Density-matrix conditions for a seven-site cluster with nine bonds in the Hubbard model

The seven sites have one orbital each, and the nine bonds are 1–2–3, 4–5–6–7, 1–3, 1–4, 1–7 and 4–7. The Hamiltonian is H = −t Σ hᵢⱼ + U Σ nᵢ↑nᵢ↓, where hᵢⱼ = Σσ (c†ᵢσ cⱼσ + h.c.) hops along a bond. Here t = −1 and U = 2, so energies are in units of |t|.

We bound E₀, the lowest energy of this finite lattice model with seven electrons and any spin, by minimizing ⟨H⟩ under conditions that every two-electron density matrix obeys. The dual solutions are verified in interval arithmetic.

Bounds are rounded outwards (lower ones down, upper ones up, after a tiny safety margin that can shift even round values). Gaps, gains and their percentages come from the printed numbers.

The one-electron levels are −2, −1.641, −1, 0, 0.276, 1.589 and 2.776, so seven free electrons leave an open shell, with one in the orbital at 0. The best determinant found gives E₀ ≤ −5.852 and a Lanczos vector of spin 1/2 over 1225 determinants gives E₀ ≤ −6.254, a correlation energy of 0.402.

Averaged over spin rotations and the four permutations of the sites that preserve H, the one- and two-electron density matrices have 245 distinct entries, which fix ⟨H⟩ and are tied by ⟨Σnᵢ⟩ = 7 and ⟨c†c(Σnᵢ − 7)⟩ = 0. Condition D asks for ⟨A†A⟩ ≥ 0 for every combination A of products cc, which gives blocks of 28 singlet and 21 triplet pairs. Alone, it lets all 21 electron pairs take the ground state of two electrons with the one-body terms divided by 6. That energy is at least −0.5524 for a singlet and −0.6069 for a triplet, so E₀ ≥ 21×(−0.6069) = −12.7449. This puts 3.50 electrons in one orbital.

Q does the same for c†c†, and G for c†c less a constant, with 49 charge and 49 spin operators. T1 and T2 ask for ⟨A†A + AA†⟩ ≥ 0 with A made of ccc or of c†cc, in which three-electron terms cancel; T2 has 343 spin-½ and 147 spin-3/2 operators. Symmetry splits the blocks further.

conditions | largest block | seconds | E₀ ≥ | gap/correlation energy
DQ | 14 | 0.1 | −6.994 | 184%
DG | 21 | 0.1 | −6.456 | 50%
DQG | 21 | 0.1 | −6.413 | 40%
DQG + T1 | 40 | 0.3 | −6.315 | 15%
DQG + T2 terms within a bond | 31 | 0.2 | −6.412 | 39%
DQG + T2 terms on any two sites | 55 | 0.2 | −6.380 | 31%
DQG + T1 + T2 | 124 | 1.6 | −6.281 | 6.7%
DQG at Sᶻ = ½, without the spin average | 41 | 0.6 | −6.344 | 22%

The optima found violate the missing conditions by these lowest eigenvalues, for A with a unit vector of coefficients over distinct products of spin orbitals.

optimum | Q (singlet, triplet) | G (charge, spin) | T1 (spin ½, 3/2) | T2 (spin ½, 3/2)
D | −2.5, −0.75 | −8.8, −1.8 | −2.5, −0.75 | −8.8, −1.8
DQ | imposed | −0.16, −0.16 | −0.072, −0.036 | −0.25, −0.19
DG | −0.067, −0.0098 | imposed | −0.080, −0.022 | −0.12, −0.034
DQG | imposed | imposed | −0.023, −0.013 | −0.033, −0.023
DQG + T1 | imposed | imposed | imposed | −0.0096, −0.0085

A most violated T2 operator at the DQG optimum has 2%, 57% and 41% of its weight on one, two and three sites. Of the 0.132 that T1 and T2 gain together, T1 alone brings 74% and T2 within bonds 1%. Taking one block out of DQG lowers its unrounded bound by 0.138 for G's spin block, 0.081 for D's singlets, 0.041 for Q's singlets, 0.034 for G's charge block and 0.002 for Q's triplets, and by under 0.001 for D's triplets. Some of the uncertified optimal moments compare with the symmetry-averaged trial state's as follows.

moment | DQ | DQG | all five | trial state
⟨n₁⟩ | 1.080 | 1.083 | 1.091 | 1.096
⟨n₂⟩ | 1.107 | 1.125 | 1.126 | 1.127
⟨n₄⟩ | 0.980 | 0.974 | 0.972 | 0.972
⟨n₅⟩ | 0.873 | 0.859 | 0.857 | 0.854
⟨n₁↑n₁↓⟩ | 0.171 | 0.217 | 0.247 | 0.255
⟨n₂↑n₂↓⟩ | 0.168 | 0.232 | 0.239 | 0.240
⟨n₄↑n₄↓⟩ | 0.091 | 0.135 | 0.157 | 0.164
⟨n₅↑n₅↓⟩ | 0.051 | 0.093 | 0.107 | 0.109
⟨h₁₂⟩ | −0.693 | −0.744 | −0.738 | −0.739
⟨h₁₄⟩ | −1.017 | −1.002 | −1.033 | −1.043
⟨h₂₃⟩ | −1.600 | −1.576 | −1.600 | −1.609
⟨h₄₅⟩ | −0.694 | −0.742 | −0.728 | −0.711
⟨h₄₇⟩ | −0.790 | −0.813 | −0.815 | −0.828
⟨S₁·S₂⟩ | −0.102 | −0.073 | −0.058 | −0.057
⟨S₁·S₄⟩ | −0.301 | −0.169 | −0.159 | −0.155
⟨S₂·S₃⟩ | −0.669 | −0.396 | −0.396 | −0.397
⟨S₄·S₅⟩ | −0.115 | −0.068 | −0.050 | −0.036
natural occupation 3 | 1.906 | 1.913 | 1.926 | 1.931
natural occupation 4 | 1.005 | 0.957 | 0.969 | 0.986
natural occupation 5 | 0.094 | 0.148 | 0.117 | 0.093

As U varies, the first three rungs give these lower bounds.

U | best determinant | trial spin | E₀ ≤ | DQ | DG | DQG | last gap/correlation energy
−4 | −16.788 | 1/2 | −17.725 | −84.001 | −19.047 | −18.973 | 133%
1 | −7.558 | 1/2 | −7.657 | −7.925 | −7.716 | −7.699 | 42%
2 | −5.852 | 1/2 | −6.254 | −6.994 | −6.456 | −6.413 | 40%
4 | −3.298 | 1/2 | −4.188 | −5.784 | −4.756 | −4.675 | 55%
8 | −1.727 | 1/2 | −2.336 | −4.464 | −3.070 | −2.970 | 104%
16 | −0.872 | 1/2 | −1.241 | −3.176 | −1.736 | −1.673 | 117%